Freezing one spin at a time: a lower bound for the dianion of [3]dendralene in the Hubbard model

The neutral parent is C₆H₈, with the SMILES C=CC(=C)C=C. Its six carbons, numbered in that order, have one π orbital each, and the five bonds are 1–2–3–4, 5–6 and 3–5. The Hamiltonian is H = −t Σ hᵢⱼ + U Σ nᵢ↑nᵢ↓, where hᵢⱼ = Σσ (c†ᵢσ cⱼσ + h.c.) hops along a bond. Here t = 1 and U = 4, so energies are in units of t.

We bound E₀, the lowest energy of this finite lattice model with eight π electrons, from below using only 6×6 matrices.

Bounds are rounded outwards (lower ones down, upper ones up), unless marked “about”. Gaps and percentages come from the printed numbers.

The Hückel levels are ±1.932, ±1 and ±0.518, so eight free electrons close a shell below a gap of 0.482. Minimizing the one-body part and the interaction separately gives about 2.14. From above, the best determinant found, with Sᶻ = 1, gives 4.354 and a numerical eigenvector of spin 0 over 225 determinants gives E₀ ≤ 3.854, a correlation energy of 0.500.

Every multiplet has a state with four electrons of each spin. Write H = H↑ + H↓, where H↑ has the up spins' one-body terms and half of the interaction. The down electrons don't move in H↑ (a Falicov–Kimball model), so its minimum is found by freezing them on four atoms, raising those by 2, and filling the lowest four levels. H↓ has the same minimum. There are 15 patterns, in 9 symmetry classes, and all were bounded in interval arithmetic in <0.01 s. A bond is cut if just one of its ends holds a frozen electron.

frozen on | equivalent patterns | bonds cut | moving electrons there | energy ≥
{1, 2, 3, 5} | 2 | 2 | 2.09 | 1.4560
{1, 2, 3, 4} | 2 | 1 | 2.06 | 1.5928
{1, 2, 5, 6} | 1 | 2 | 2.13 | 1.6239
{2, 3, 4, 5} | 1 | 2 | 2.17 | 1.7598
{1, 2, 3, 6} | 2 | 3 | 2.22 | 1.7942
{1, 3, 4, 5} | 2 | 3 | 2.22 | 1.9303
{1, 2, 4, 5} | 2 | 4 | 2.27 | 1.9318
{1, 3, 4, 6} | 1 | 4 | 2.29 | 2.1548
{1, 2, 4, 6} | 2 | 3 | 2.32 | 2.1906

With {1, 2, 3, 5} frozen, the filled levels are −0.689, −0.323, 0.748 and 1.721, and the next is 2.778. Before rounding, the filled levels add up to the table's first energy, so E₀ ≥ 2×1.4560 = 2.9120. That closes 45% of the distance from 2.14 to the upper bound and leaves 188% of the correlation energy.

Nothing yet makes the frozen and the moving electrons share one density, as the two spins do at Sᶻ = 0 in any multiplet. Adding Σ wᵢ(nᵢ↑ − nᵢ↓) to H↑ and subtracting it from H↓ leaves H unchanged, and keeps the halves mirror images. A moving electron now pays wᵢ and a frozen one −wᵢ. The table gives mean densities per spin and atom for the pattern above, each rounded on its own, and tuned values of w, with w₁ = 0.

equivalent atoms | frozen | moving | trial state | w
1, 6 | 1/2 | 0.75 | 0.65 | 0
2, 5 | 1 | 0.50 | 0.66 | −0.22
3 | 1 | 0.54 | 0.63 | −0.35
4 | 0 | 0.96 | 0.75 | 0.09

lowest patterns now | bonds cut | filled levels' sum ≥ | Σw over the pattern | energy ≥
{1, 2, 3, 4} | 1 | 1.1418 | −0.48 | 1.6218
{1, 2, 5, 6} | 2 | 1.1866 | −0.44 | 1.6266
{1, 2, 4, 6} | 3 | 1.6558 | −0.13 | 1.7858
{1, 2, 4, 5} | 4 | 1.4975 | −0.35 | 1.8475
{1, 2, 3, 5} | 2 | 1.1240 | −0.79 | 1.9140
{1, 3, 4, 6} | 4 | 1.6609 | −0.26 | 1.9209

So E₀ ≥ 2×1.6218 = 3.2436, and the gap shrinks by 35%, to 122% of the correlation energy. For other U and electron numbers N the same steps give:

U | N | a lowest pattern at w = 0 | bonds cut | E₀ ≥ | with tuned w | E₀ ≤ (determinant)
−4 | 8 | {1, 3, 4, 6} | 4 | −18.947 | −18.776 | −17.960
0.5 | 8 | {1, 2, 3, 5} | 2 | −4.684 | −4.529 | −4.492
2 | 8 | {1, 2, 3, 5} | 2 | −1.336 | −0.986 | −0.473
8 | 8 | {1, 2, 3, 5} | 2 | 11.141 | 11.413 | 12.985
16 | 8 | {1, 2, 3, 5} | 2 | 27.308 | 27.533 | 29.069
4 | 6 | {2, 4, 5} | 5 | −3.432 | −3.432 | −2.343
4 | 10 | {1, 2, 3, 4, 5} | 1 | 12.231 | 12.629 | 12.922